Proving the ground-state spin of ions of spin 1/2 and 1 joined by a ligand at 90° as the hopping varies

The cluster has five orbitals and seven electrons, with model parameters in eV:
- ion A: orbital d₁ at ε = 1; U = 4
- ligand L: orbitals x and y at ε = −6; U = 3, J = 0.6
- ion B: orbitals d₁ and d₂ at ε = −1.8; U = 4, J = 0.6
Each atom has Σ εᵢnᵢ + U Σ nᵢ↑nᵢ↓, plus Kanamori's (U − 5J/2)nᵢnⱼ − 2J Sᵢ·Sⱼ + J(c†ᵢ↑c†ᵢ↓cⱼ↓cⱼ↑ + h.c.) for each pair of its orbitals. The hopping −t Σσ (c†ᵢσ cⱼσ + h.c.) has t = 1.06 for A(d₁)–L(x), A(d₁)–L(y) and B(d₁)–L(y); t = −1.06 for B(d₁)–L(x).

Let H(λ) be this Hamiltonian with every hopping multiplied by λ. E(S) is the finite model's lowest energy with seven electrons and total spin S. Which spin is lowest at each point of 1.6 ≤ λ ≤ 2.4?

Lower bounds are rounded down, intervals where the spin is proved are rounded inwards, and those that contain a crossing outwards. Percentages come from the printed intervals.

Values on a grid prove nothing in between, but each E is a minimum of functions linear in λ, and so is concave. It therefore lies above the chord through any two lower bounds, between their points, and below the straight line ⟨H(λ)⟩ of any one trial state, whose slope is that state's hopping energy per unit λ. The lower bounds below come from verified Cholesky factorizations (the numbers of multiplets are 40 for S = 1/2 and 10 for S = 3/2; 0.05 s in all), and the lines from the lowest state at each point, rounded upwards.

λ | E(1/2) ≥ | line above E(1/2) | E(3/2) ≥ | line above E(3/2)
1.6 | −14.2951 | −11.0599 − 2.0219λ | −14.3080 | −11.0398 − 2.0425λ
1.8 | −14.7117 | −10.8585 − 2.1406λ | −14.7290 | −10.835 − 2.1632λ
1.9 | −14.9464 | −8.5926 − 3.344λ | −14.9480 | −10.7371 − 2.2162λ
2.4 | −16.6923 | −8.0056 − 3.6194λ | −16.1114 | −10.2957 − 2.4231λ

The lines above E(3/2) from λ = 1.6 and 1.8 meet at λ ≈ 1.6968, at a height of −14.5055. The rival chord, under E(1/2), is at −14.4967 there and clears both ends too, so S = 3/2 on that whole interval. Between λ = 1.8 and 1.9, the chord under E(1/2) minus the line −10.835 − 2.1632λ above E(3/2) goes from 0.01706 to −0.00132, which gives S = 3/2 from 1.8 up to 1.892. The points were chosen one at a time, each near the middle of a long stretch that was still open. Using every interval's chords and the lines from its two ends, they decide this much:

point added | proved | share of the range left open
1.6 and 2.4 | S = 3/2 on (1.6, 1.613); S = 1/2 on (1.975, 2.4) | 45%
1.8 | S = 3/2 on (1.6, 1.814); S = 1/2 on (1.959, 2.4) | 18%
1.9 | S = 3/2 on (1.6, 1.9011); S = 1/2 on (1.9018, 2.4) | 0.088%

The quartet and the doublet cross somewhere in 1.9011 ≤ λ ≤ 1.9018. At λ = 1.9 their lines' slopes are −2.2162 and −3.344, so raising λ favours the doublet.